A ferromagnet with one antiferromagnetic bond on a ring of eight sites

For spins ½, Dᵢⱼ = 1/4 − Sᵢ·Sⱼ projects a pair on its singlet. Up to which K is the polarized state, of energy 0, a ground state?
  (a) H = 2D₁₂ + 2D₁₈ + 4D₂₃ + D₃₄ + 4D₅₆ + 2D₆₇ + 2D₇₈ − K·D₄₅
  (b) H = D₁₂ + 2D₁₈ + 4D₂₃ + 2D₃₄ + 2D₄₅ + 4D₅₆ + 2D₇₈ − K·D₆₇
  (c) H = D₁₂ + D₁₈ + D₃₄ + D₄₅ + D₅₆ + 3D₆₇ + D₇₈ − K·D₂₃

Bounds are rounded outwards (lower ones down, upper ones up).

(a) By the octopus inequality of Caputo, Liggett and Richthammer, a star of positive couplings obeys Σᵢ JᵢDₖᵢ ≥ Σ JᵢJⱼDᵢⱼ/ΣJ, summed over the pairs of its ends, just as a star of conductances equals a mesh. Remove sites 1, 2, 3, 6, 7 and 8 in turn:
  2D₁₂ + 2D₁₈ ≥ D₂₈
  4D₂₃ + D₂₈ ≥ (4/5)D₃₈
  D₃₄ + (4/5)D₃₈ ≥ (4/9)D₄₈
  4D₅₆ + 2D₆₇ ≥ (4/3)D₅₇
  (4/3)D₅₇ + 2D₇₈ ≥ (4/5)D₅₈
  (4/9)D₄₈ + (4/5)D₅₈ ≥ (2/7)D₄₅
So H ≥ (2/7 − K)D₄₅, whatever the number of flipped spins.

One flipped spin with amplitudes cᵢ has 2⟨ψ|Dᵢⱼ|ψ⟩ = (cᵢ − cⱼ)². Take the network's voltages, in reverse order: c₄ = 14, c₅ = 0,
  c₈ = (5c₄ + 9c₅)/14 = 5
  c₇ = (3c₈ + 2c₅)/5 = 3
  c₆ = (2c₅ + c₇)/3 = 1
  c₃ = (5c₄ + 4c₈)/9 = 10
  c₂ = (4c₃ + c₈)/5 = 9
  c₁ = (c₂ + c₈)/2 = 7
Then 2⟨ψ|H|ψ⟩ = 2·2² + 2·2² + 4·1² + 4² + 4·1² + 2·2² + 2·2² − 14²K = 56 − 196K. The threshold is exactly K = 2/7 ≈ 0.2857.

Subtracting the mean of c leaves this unchanged, and makes the squared norm 461 − 49²/8 = 1287/8. At K = 1, then, the ground-state energy is at least 2/7 − 1 = −5/7 ≥ −0.7143 and at most (56 − 196)/(2·(1287/8)) = −560/1287 ≤ −0.4351. Numerically (uncertified) it is −0.503.

(b) Remove sites 1, 2, 3, 4, 5 and 8 in turn:
  D₁₂ + 2D₁₈ ≥ (2/3)D₂₈
  4D₂₃ + (2/3)D₂₈ ≥ (4/7)D₃₈
  2D₃₄ + (4/7)D₃₈ ≥ (4/9)D₄₈
  2D₄₅ + (4/9)D₄₈ ≥ (4/11)D₅₈
  4D₅₆ + (4/11)D₅₈ ≥ (1/3)D₆₈
  (1/3)D₆₈ + 2D₇₈ ≥ (2/7)D₆₇
So H ≥ (2/7 − K)D₆₇.

The voltages are c₆ = 14, c₇ = 0,
  c₈ = (6c₇ + c₆)/7 = 2
  c₅ = (11c₆ + c₈)/12 = 13
  c₄ = (9c₅ + 2c₈)/11 = 11
  c₃ = (7c₄ + 2c₈)/9 = 9
  c₂ = (6c₃ + c₈)/7 = 8
  c₁ = (c₂ + 2c₈)/3 = 4
Then 2⟨ψ|H|ψ⟩ = 4² + 2·2² + 4·1² + 2·2² + 2·2² + 4·1² + 2·2² − 14²K = 56 − 196K. The threshold is exactly K = 2/7 ≈ 0.2857.

The squared norm becomes 651 − 61²/8 = 1487/8. At K = 1, then, the ground-state energy is at least 2/7 − 1 = −5/7 ≥ −0.7143 and at most (56 − 196)/(2·(1487/8)) = −560/1487 ≤ −0.3765. Numerically it is −0.440.

(c) Remove sites 1, 4, 5, 6, 7 and 8 in turn:
  D₁₂ + D₁₈ ≥ (1/2)D₂₈
  D₃₄ + D₄₅ ≥ (1/2)D₃₅
  (1/2)D₃₅ + D₅₆ ≥ (1/3)D₃₆
  (1/3)D₃₆ + 3D₆₇ ≥ (3/10)D₃₇
  (3/10)D₃₇ + D₇₈ ≥ (3/13)D₃₈
  (1/2)D₂₈ + (3/13)D₃₈ ≥ (3/19)D₂₃
So H ≥ (3/19 − K)D₂₃.

The voltages are c₂ = 19, c₃ = 0,
  c₈ = (13c₂ + 6c₃)/19 = 13
  c₇ = (10c₈ + 3c₃)/13 = 10
  c₆ = (9c₇ + c₃)/10 = 9
  c₅ = (2c₆ + c₃)/3 = 6
  c₄ = (c₃ + c₅)/2 = 3
  c₁ = (c₂ + c₈)/2 = 16
Then 2⟨ψ|H|ψ⟩ = 3² + 3² + 3² + 3² + 3² + 3·1² + 3² − 19²K = 57 − 361K. The threshold is exactly K = 3/19 ≈ 0.1579.

The squared norm becomes 1012 − 76²/8 = 290. At K = 1, then, the ground-state energy is at least 3/19 − 1 = −16/19 ≥ −0.8422 and at most (57 − 361)/(2·290) = −76/145 ≤ −0.5241. Numerically it is −0.666.